The size of the ground state of a Coulomb, logarithmic and linear potential for strangeonium, from energies alone

In the continuum in three dimensions, H = −2∇² + V(r), in GeV and GeV⁻¹, for two quarks of mass 0.5, with V(r) = −0.25/r + 0.2 ln r + 0.1r. Without its wavefunction, bound the ground state's kinetic energy ⟨T⟩, ⟨r²⟩, ⟨1/r⟩, the density at the origin, and the polarizability α, defined by the second-order shift −½αF² under a potential Fz. Each gap is relative to the middle of its interval.

Bounds are rounded outwards (lower ones down, upper ones up), and the least transition energy Δ is rounded down. Gaps and other percentages come from the printed numbers.

Validated node counts give 0.7917774 < E < 0.7917775 for the ground state, and put the lowest p level above 1.1965435. So every dipole transition costs at least Δ = 0.404766. The Thomas–Reiche–Kuhn sum Σ(Eₙ − E)|⟨n|z|0⟩|² = 2 then gives ⟨r²⟩ ≤ 6/Δ ≤ 14.824 and ⟨T⟩ ≥ 3Δ/4 ≥ 0.30357 (Bertlmann–Martin).

For any f, the ground-state energy E(δ) of H + δf is concave in δ, with slope ⟨f⟩ at 0. So ⟨f⟩ lies between (E(δ) − E)/δ and (E − E(−δ))/δ, which need only lower bounds on E(±δ) and the upper bound on E. A numerical wavefunction was used to choose the size of δ, but any δ gives valid bounds.

For f = T, which changes the mass:
δ | E(δ) above | lower | E(−δ) above | upper | gap
0.1 | 0.82259 | 0.308 | 0.75825 | 0.336 | 8.7%
0.02 | 0.7981408 | 0.3181 | 0.7853062 | 0.3236 | 1.7%
0.004 | 0.7930586 | 0.3202 | 0.7904919 | 0.3214 | 0.37%

For f = r², H − δf is unbounded below, which gives no upper bound:
δ | E(δ) above | lower
0.002 | 0.819751 | 13.98
0.0004 | 0.7975417 | 14.41
0.00008 | 0.7929377 | 14.502

For f = 1/r:
δ | E(δ) above | lower | E(−δ) above | upper | gap
0.1 | 0.82992 | 0.381 | 0.75248 | 0.393 | 3.1%
0.02 | 0.7994970 | 0.3859 | 0.7840122 | 0.3883 | 0.62%
0.004 | 0.7933250 | 0.38687 | 0.7902280 | 0.38738 | 0.13%

For f = V′ = 0.05(5/r² + 4/r + 2):
δ | E(δ) above | lower | E(−δ) above | upper | gap
0.1 | 0.815623 | 0.2384 | 0.767503 | 0.2428 | 1.8%
0.02 | 0.7965798 | 0.24011 | 0.7869579 | 0.24098 | 0.36%
0.004 | 0.7927393 | 0.24045 | 0.7908149 | 0.24065 | 0.083%

From ⟨T⟩ ≤ 0.3214, Heisenberg's inequality gives ⟨r²⟩ ≥ 4.5/⟨T⟩ ≥ 14.001, and its Coulomb version gives ⟨1/r⟩ ≤ √(⟨T⟩/2) ≤ 0.40088. The first is exact for a Gaussian and the second for an exponential. At the uncertified true values, ⟨T⟩ ≈ 0.32083, ⟨r²⟩ ≈ 14.527 and ⟨1/r⟩ ≈ 0.38712, these two inequalities miss by 3.4% and 3.5%, while the sum rule misses ⟨r²⟩ by 2.0% and ⟨T⟩ by 5.4%.

Altogether 14.502 ≤ ⟨r²⟩ ≤ 14.824. Since α = 2Σ|⟨n|z|0⟩|²/(Eₙ − E), Cauchy–Schwarz with the sum rule gives α ≥ ⟨r²⟩²/9 ≥ 23.3 (Kirkwood), and replacing each denominator by Δ gives α ≤ 2⟨r²⟩/(3Δ) ≤ 24.5. By Schwinger's identity, |ψ(0)|² = ⟨V′⟩/(8π) is between 0.0095672 and 0.0095752.

The same steps for other parameters, each with its own small δ:
- V = −0.25/r + 0.4 ln r + 0.1r has Δ = 0.50665 and 0.3799 ≤ ⟨T⟩ ≤ 0.4088, so 11.00 ≤ ⟨r²⟩ ≤ 11.85, which miss the uncertified 11.529 by 4.6% and 2.8%. Concavity gives ⟨r²⟩ ≥ 11.49, so 14.6 ≤ α ≤ 15.6.